The one-electron bond of charges 0.9 and 0.9, over all distances

In atomic units and in the continuum, h = −∇²/2 − 0.9/r₁ − 0.9/r₂ has the ground-state energy ε when its centres are fixed R apart. Bound E, the least value of ε + 0.81/R.

Final and intermediate bounds are rounded outwards (lower ones down, upper ones up), with their coefficients and those of P rounded in the safe direction. The gap comes from the printed bounds.

1. Local energies at a few distances. Put ξ = (r₁ + r₂)/R, η = (r₂ − r₁)/R, x = η² and ψ = (ξ + c)^σ·e^(−pξ)P(x), with σ = 1.8R/(2p) − 1. Then hψ/ψ + 2p²/R² = (GP/P − f)/(2r₁r₂), where y = 1/(ξ + c),
f = σ[2pc + σ + 1 − 2(p(c² − 1) + cσ)y + (σ − 1)(c² − 1)y²] and GP = (1 − x)(p²P − 2P′ − 4xP″) + 4xP′.
By Barta's inequality, P > 0 and GP ≥ P·max f prove that h is at least −2p²/R². P comes from the power series, and a polynomial is nonnegative on [0, 1] if its coefficients' running sums are.
R = 1, p = 0.782: σ = 1.8/1.564 − 1 ≈ 0.15090, and c = 0.93 gives f ≤ 0.3932 − 0.0104y + 0.0174y² ≤ 0.3932 for 0 < y ≤ 1/1.93. P = 1 + 0.1091x has GP − 0.3932P = 0.000124 + 0.0668951484x − 0.0667172684x² ≥ 0. So R²ε ≥ −1.223048.
R = 1.4, p = 1.04: σ = 2.52/2.08 − 1 ≈ 0.21154, and c = 0.9 gives f ≤ 0.653 + 0.004y + 0.032y² ≤ 0.664 for 0 < y ≤ 1/1.9. P = 1 + 0.2x has GP − 0.664P = 0.0176 + 0.20192x − 0.21632x² ≥ 0. So R²ε ≥ −2.1632.
R = 2.1, p = 1.43: σ = 3.78/2.86 − 1 ≈ 0.32168, and c = 0.9 gives f ≤ 1.254 − 0.011y + 0.042y² ≤ 1.260 for 0 < y ≤ 1/1.9. P = 1 + 0.39x + 0.05x² has GP − 1.260P = 0.0049 + 0.001211x + 0.241734x² − 0.102245x³ ≥ 0. So R²ε ≥ −4.0898.
R = 3.1, p = 1.93: σ = 5.58/3.86 − 1 ≈ 0.44560, and c = 0.9 gives f ≤ 2.193 − 0.030y + 0.047y² ≤ 2.193 for 0 < y ≤ 1/1.9. P = 1 + 0.76x + 0.16x² has GP − 2.193P = 0.0119 + 0.079344x + 0.61418x² − 0.595984x³ ≥ 0. So R²ε ≥ −7.4498.
R = 4.7, p = 2.65: σ = 8.46/5.3 − 1 ≈ 0.59623, and c = 0.9 gives f ≤ 3.796 − 0.039y + 0.046y² ≤ 3.796 for 0 < y ≤ 1/1.9. P = 1 + 1.61x + 0.65x² + 0.12x³ has GP − 3.796P = 0.0065 + 0.032165x + 0.191x² + 0.862555x³ − 0.8427x⁴ ≥ 0. So R²ε ≥ −14.045.
R = 7.1, p = 3.7: σ = 12.78/7.4 − 1 ≈ 0.72703, and c = 0.9 gives f ≤ 6.098 + 0.071y + 0.038y² ≤ 6.146 for 0 < y ≤ 1/1.9. P = 1 + 3.77x + 3.11x² + 1.13x³ + 0.24x⁴ has GP − 6.146P = 0.004 + 0.05088x + 0.15054x² − 0.03118x³ + 3.62086x⁴ − 3.2856x⁵ ≥ 0. So R²ε ≥ −27.38.

2. Between them. R²ε is concave, since in units of R the operator R²h is linear in R. So it lies above its chords, and for U = ε + 0.81/R:
R ≤ 0.76: the united atom gives R²ε ≥ −1.62R², and U ≥ −0.555.
0.76 to 1: R²ε ≥ −0.026 − 1.198R, so U ≥ −0.026/R² − 0.388/R ≥ −0.556, with the minimum at R = 0.76.
1 to 1.4: R²ε ≥ 1.127 − 2.351R, so U ≥ 1.127/R² − 1.541/R ≥ −0.526, with the minimum at R = 1.4.
1.4 to 2.1: R²ε ≥ 1.691 − 2.753R, so U ≥ 1.691/R² − 1.943/R ≥ −0.559, with the minimum at R ≈ 1.74.
2.1 to 3.1: R²ε ≥ 2.966 − 3.36R, so U ≥ 2.966/R² − 2.55/R ≥ −0.549, with the minimum at R ≈ 2.33.
3.1 to 4.7: R²ε ≥ 5.328 − 4.122R, so U ≥ 5.328/R² − 3.312/R ≥ −0.515, with the minimum at R ≈ 3.22.
4.7 to 7.1: R²ε ≥ 12.072 − 5.557R, so U ≥ 12.072/R² − 4.747/R ≥ −0.467, with the minimum at R ≈ 5.09.
R ≥ 7.1: ε rises with R (Lieb and Simon), so U ≥ −27.38/7.1² ≥ −0.544.
The least of these gives E ≥ −0.559.

3. A trial state at R = 2. Take e^(−1.25ξ)Y with Y = 1 + 0.4η². The volume element is (ξ² − η²)dξ dη. So for charges Z₁ and Z₂ and a decay rate w in ξ, ⟨h⟩ = 2⟨w²(ξ² − 1) + (1 − η²)Y′²/Y² − R(Z₁ + Z₂)ξ − R(Z₁ − Z₂)η⟩/(R²⟨ξ² − η²⟩), with separate averages over ξ and η. The weight e^(−2.5ξ) on ξ > 1 gives ⟨ξ⟩ = 1.4 and ⟨ξ²⟩ = 2.12. Also
Y² = 1 + 0.8η² + 0.16η⁴ and (1 − η²)Y′² = 0.64η² − 0.64η⁴.
The weight Y² has mean 487/375 on |η| < 1, and gives ⟨η²⟩ = 1355/3409 and ⟨(1 − η²)Y′²/Y²⟩ = 32/487. So
⟨h⟩ ≈ 2(1.25²·1.12 + 0.065708 − 3.6·1.4)/(2²(2.12 − 0.39748)), and ⟨h⟩ ≤ −0.935. Hence E ≤ −0.935 + 0.81/2 = −0.53.

Result: −0.559 ≤ E ≤ −0.53. The gap is 23.2% of the trial state's bond energy, 0.125. Numerical separation gives −0.531 (uncertified), 0.028 above the lower bound and 0.001 below the upper. Against the separated limit −0.405, the bond is worth between 0.125 and 0.154. The weakest stretch starts at R = 1.4.